Onsager's lower bound for Yb¹⁴⁺

The ytterbium ion Yb¹⁴⁺ has 56 electrons and a fixed nucleus, with H = Σᵢ(−½∇ᵢ² − 70/rᵢ) + W (continuum, nonrelativistic, atomic units), where W sums 1/rᵢⱼ over 1540 pairs. Bound its lowest energy E by replacing W with a one-electron potential.

Bounds are rounded outwards (lower ones down, upper ones up). Gaps and percentages come from the printed numbers.

The Hartree–Fock determinant [Kr] 4d¹⁰ 4f¹⁰ ⁵I gives E ≤ −13328. Its repulsion, 4472, is a spherical Hartree energy of 4739 less X = 267 for exchange and self-interaction. Dropping W leaves hydrogenic shells with 2, 8, 18 and 28 electrons, so E ≥ −70²(2/2 + 8/8 + 18/18 + 28/32) ≥ −18988.

Smear each electron into a unit cloud ∝ exp(−|x − xᵢ|²/s²). By Newton's theorem two clouds repel by at most 1/rᵢⱼ, and the 56 clouds minus any screening charge σ have positive Coulomb energy, a square that we drop. If σ is a sum of Gaussians with charges q and radii a,

W ≥ Σᵢu(rᵢ) − D,  u(r) = Σq erf(r/√(a² + s²))/r − 1/(√(2π)s),  D = ΣΣqq′/√(π(a² + a′²)).

The electrons are now independent, so E is at least the sum of the 56 lowest levels of −½∇² − 70/r + u, less D. One Gaussian, with q = 45.9, a = 0.21 and s = 0.062, makes u = 45.9 erf(r/√0.047944)/r − 1/(0.062√(2π)) and D = 45.9²/(0.21√(2π)) ≤ 4002.36. Sturm counts bound the levels from below, per electron: 1s² −2220.90, 2s² −395.62, 2p⁶ −392.00, 3s² −97.98, 3p⁶ −92.63, 3d¹⁰ −80.61, 4s² −40.92, 4p⁶ −38.35, 4d¹⁰ −33.09, 4f¹⁰ −25.35, so E ≥ −10039.22 − 4002.36 ≥ −14042.

Mean radii run from 0.022 to 0.58, so let each electron take, at each r, the allowed s that makes u largest. Each row refits the parameters (the first four rows start from the later ones), and its gap is measured from −13328.

Gaussians in σ | total charge | allowed widths | E ≥ | gap | gap/X | seconds
1 | 45.9 | 0.062 | −14042 | 714 | 2.67 | 0.5
4 | 55.56 | 0.051 | −13818 | 490 | 1.84 | 0.4
4 | 55.3 | 0.032, 0.1 | −13662 | 334 | 1.25 | 0.9
4 | 56.07 | 0.025, 0.056, 0.14 | −13619 | 291 | 1.09 | 0.8
1 | 44.6 | all | −13900 | 572 | 2.14 | 0.3
2 | 53.8 | all | −13612 | 284 | 1.06 | 0.4
3 | 55.6 | all | −13585 | 257 | 0.963 | 1
4 | 55.6 | all | −13583 | 255 | 0.955 | 2

Of the first row's gap, more Gaussians alone remove 31%, free widths alone 20%, and both 64%.

With the single width 0.051, (q, a) = (0.96, 0.052), (6.2, 0.071), (17.5, 0.16), (30.9, 0.48) gives D ≤ 4389.44 and, per electron, the lower bounds 1s² −2176.56, 2s² −372.28, 2p⁶ −363.54, 3s² −95.67, 3p⁶ −89.55, 3d¹⁰ −75.70, 4s² −32.41, 4p⁶ −29.75, 4d¹⁰ −24.41, 5s² −18.00, 4f⁸ −17.51, so E ≥ −9428.06 − 4389.44 ≥ −13818.

The last row's (q, a) = (1.7, 0.021), (6, 0.061), (16.5, 0.16), (31.4, 0.46) gives D ≤ 4640.48 (the unrounded sum of self-energies near 54.9, 235, 679, 855 and cross terms near 178, 196, 131, 652, 458, 1200). At a few radii, with one term for each Gaussian and the smeared electron's self-energy last, adding the terms as rounded:

r | best s | u(r) | screened charge 70 − ru
0.01 | 0.015 | 71 + 107 + 116 + 77 − 27 = 344 | 66.6
0.02 | 0.017 | 60 + 103 + 115 + 77 − 23 = 332 | 63.4
0.05 | 0.026 | 32.8 + 85.6 + 111.3 + 76.6 − 15.3 = 291.0 | 55.5
0.1 | 0.040 | 17.0 + 56.8 + 100.5 + 75.6 − 10.0 = 239.9 | 46.0
0.2 | 0.067 | 8.5 + 29.9 + 74.0 + 71.8 − 6.0 = 178.2 | 34.4
0.5 | 0.15 | 3.40 + 12.00 + 32.96 + 53.76 − 2.66 = 99.46 | 20.3
1 | 0.35 | 1.70 + 6.00 + 16.50 + 30.95 − 1.14 = 54.01 | 16.0

Its lowest levels, beside those of the bare nucleus:

subshell | electrons | −70²/2n² | level ≥ | running sum
1s | 2 | −2450 | −2121.03 | −4242.06
2s | 2 | −613 | −358.14 | −4958.34
2p | 6 | −613 | −344.43 | −7024.92
3s | 2 | −272 | −90.55 | −7206.02
3p | 6 | −272 | −84.01 | −7710.08
3d | 10 | −272 | −71.49 | −8424.98
4s | 2 | −153 | −27.10 | −8479.18
4p | 6 | −153 | −24.33 | −8625.16
4d | 10 | −153 | −19.21 | −8817.26
4f | 10 | −153 | −12.46 | −8941.86

So E ≥ −8941.86 − 4640.48 ≥ −13583, and the gap of 255 is 1.9% of the upper bound's size and 5.7% of the repulsion. Deleting each Gaussian in turn, without refitting, costs 60, 325, 970 and 995.

Evaluating each step in the determinant splits the gap (uncertified):

source | first row | last row
smearing | 300 | 111
square: clouds about their spherical mean | 192 | 140
square: that mean minus σ | 186 | 1
the rest: orbital relaxation, mesh and rounding | 36 | 3

The hole energy, u minus the potential of σ, stands in for exchange. Per electron:

orbital | ⟨r⟩ | s there | exchange | hole energy | ratio
1s | 0.022 | 0.017 | −24.4 | −37.0 | 1.5
2s | 0.092 | 0.038 | −9.95 | −17.3 | 1.7
2p | 0.078 | 0.034 | −9.87 | −19.2 | 1.9
3s | 0.23 | 0.076 | −4.89 | −8.90 | 1.8
3p | 0.22 | 0.073 | −4.75 | −9.33 | 2.0
3d | 0.20 | 0.067 | −4.57 | −9.80 | 2.1
4s | 0.52 | 0.16 | −2.45 | −4.48 | 1.8
4p | 0.53 | 0.16 | −2.30 | −4.47 | 1.9
4d | 0.55 | 0.16 | −2.01 | −4.30 | 2.1
4f | 0.58 | 0.17 | −1.65 | −3.84 | 2.3

Summed over the determinant's electrons, hole energies overshoot exchange by 25, 71, 88 and 62 in shells n = 1, 2, 3 and 4. The gap is 23 times the 4f orbital's binding energy, 11.3, far too coarse for ionization energies.